Bounds along a uniform stretch of He₂H₂⁴⁺ (60° rhombus)

Two electrons move in the continuum around fixed nuclei: He(1), H(1), He(2) and H(2) go round a rhombus of side R, whose angle at He(1) is 60°. In atomic units Ĥ = h₁ + h₂ + 1/r₁₂ + 11.3094…/R, with h = −∇²/2 − 2/r_He(1) − 1/r_H(1) − 2/r_He(2) − 1/r_H(2), and the last term of Ĥ is the Coulomb energy among the centres. A third electron is also added, with its own h and repulsions. The point group is D2h, with He(1) at (0.87, 0, 0)R, H(1) at (0, 0.50, 0)R, He(2) at (−0.87, 0, 0)R and H(2) at (0, −0.50, 0)R. Enclose the lowest singlet, triplet, doublet and quartet at R = 0.8, 1.5 and 2.5, and the two-electron levels between those sizes.

Bounds are rounded outwards (lower ones down, upper ones up), with a²L rounded down and the tangents' coefficients up. Gaps come from the printed numbers.

Certified lower bounds on the lowest few levels of h are:

R | 1ag | 1b₃u | 2ag | 1b₂u | 1b₁u
0.8 | −6.731 | −4.933 | −2.707 | −3.581 | −3.240
1.5 | −4.458 | −4.030 | −2.906 | −2.860 | −2.457
2.5 | −3.3107 | −3.2761 | −2.5258 | −2.2237 | −1.8390

The electrons' repulsion is positive, so filling those levels gives a lower bound, called bare. Bazley's bound restores part of the repulsion, by the Cauchy–Schwarz inequality 1/r₁₂ ≥ (Q r₁₂ Q)⁻¹ on a set Q of orbital pairs. Correlated Gaussians give the upper bound. If that lies below Bazley's bound ρ on the next level of the same symmetry (or a later one, if several are treated together), their residual, weighted by the inverse kinetic energy, gives a third lower bound (Temple and Lehmann). The lowest singlet has no node and so is totally symmetric, while for other spins the lower bounds are taken over every symmetry and Gaussians are tried in the likeliest. The leading configurations' weights are uncertified. These first tables omit the Coulomb energy among the centres, and give in brackets the gap to the upper bound as a share of the trial function's mean electron repulsion W.

R | lowest singlet found | W | bare | Bazley | ρ | best enclosure
0.8 | ¹Ag (1ag)² 98% | 1.177 | −13.462 | −12.253 (4.6%) | −8.915 | [−12.19857737, −12.19857413] (0.00028%)
1.5 | ¹Ag (1ag)² 89%, (1b₃u)² 9% | 0.607 | −8.916 | −8.220 (4.0%) | −7.297 | [−8.1958272, −8.1958124] (0.0024%)
2.5 | ¹Ag (1ag)² 54%, (1b₃u)² 44% | 0.248 | −6.6214 | −6.3396 (1.9%) | −5.676 | [−6.33489800, −6.33489282] (0.0021%)

R | lowest triplet found | W | bare | Bazley | ρ | best enclosure
0.8 | ³B₃u 1ag 1b₃u over 99% | 0.797 | −11.664 | −10.856 (1.4%) | −8.239 | [−10.84502640, −10.84502281] (0.00045%)
1.5 | ³B₃u 1ag 1b₃u 99% | 0.465 | −8.488 | −8.013 (1.8%) | −6.399 | [−8.00465338, −8.00464955] (0.00082%)
2.5 | ³B₃u 1ag 1b₃u over 99% | 0.246 | −6.5868 | −6.3379 (1.9%) | −5.398 | [−6.3333143, −6.3333030] (0.0046%)

R | lowest doublet found | W | bare | Bazley | ρ | best enclosure
0.8 | ²B₃u | 2.954 | −18.395 | −15.351 (3.7%) | −13.307 | [−15.24803, −15.24224] (0.20%)
1.5 | ²B₃u | 1.899 | −12.946 | −10.990 (4.3%) | −9.493 | [−10.91540, −10.90858] (0.36%)
2.5 | ²B₃u | 1.317 | −9.8975 | −8.466 (4.8%) | −7.884 | [−8.4189, −8.4032] (1.2%)

R | lowest quartet found | W | bare | Bazley | ρ | best enclosure
0.8 | ⁴B₁g | 2.232 | −15.245 | −12.911 (1.4%) | −11.776 | [−12.88924, −12.88066] (0.38%)
1.5 | ⁴B₃u | 1.587 | −11.394 | −9.793 (2.9%) | −9.148 | [−9.769, −9.74694] (1.4%)
2.5 | ⁴B₃u | 1.059 | −9.1126 | −8.042 (1.5%) | −7.229 | [−8.02817, −8.02570] (0.23%)

The other symmetries are above −12.663 at R = 0.8 and above −7.795 at 2.5, so ⁴B₁g and ⁴B₃u cross between those sizes.

R | triplet − singlet with Bazley's bounds | with the best
0.8 | [1.34257413, 1.40797719] | [1.35354773, 1.35355456]
1.5 | [0.1828124, 0.21535045] | [0.19115902, 0.19117765]
2.5 | [−0.00300718, 0.0062970] | [0.00157852, 0.00159500]

Scaling lengths by R turns R²Ĥ into a kinetic energy plus R times a fixed potential, so for the total energy R²E is concave. At each size a, adding the centres' unrounded energy gives totals L ≤ E ≤ U. Chords of a²L bound R²E from below, and the trial function, of kinetic energy T, gives the tangent a²T + a(U − T)R from above. U is raised by 0.0001, which covers the rounding of T for R ≥ a/2.

a | singlet [L, U] | T | a²L | tangent | halfway to the next size
0.8 | [1.9381, 1.9383] | 4.6652 | 1.2403 | 2.9858 − 2.1815R | E(1.15) ∈ [−0.09, 0.37]
1.5 | [−0.6563, −0.6561] | 3.2008 | −1.4767 | 7.2018 − 5.7853R | E(2) ∈ [−1.60, −1.09]
2.5 | [−1.8112, −1.8110] | 3.8441 | −11.3200 | 24.0257 − 14.1377R | —

a | triplet [L, U] | T | a²L | tangent | halfway to the next size
0.8 | [3.2917, 3.2919] | 6.0938 | 2.1066 | 3.9001 − 2.2415R | E(1.15) ∈ [0.40, 0.98]
1.5 | [−0.4651, −0.4649] | 3.9799 | −1.0465 | 8.9548 − 6.6672R | E(2) ∈ [−1.55, −1.09]
2.5 | [−1.8096, −1.8094] | 3.8656 | −11.3100 | 24.1600 − 14.1875R | —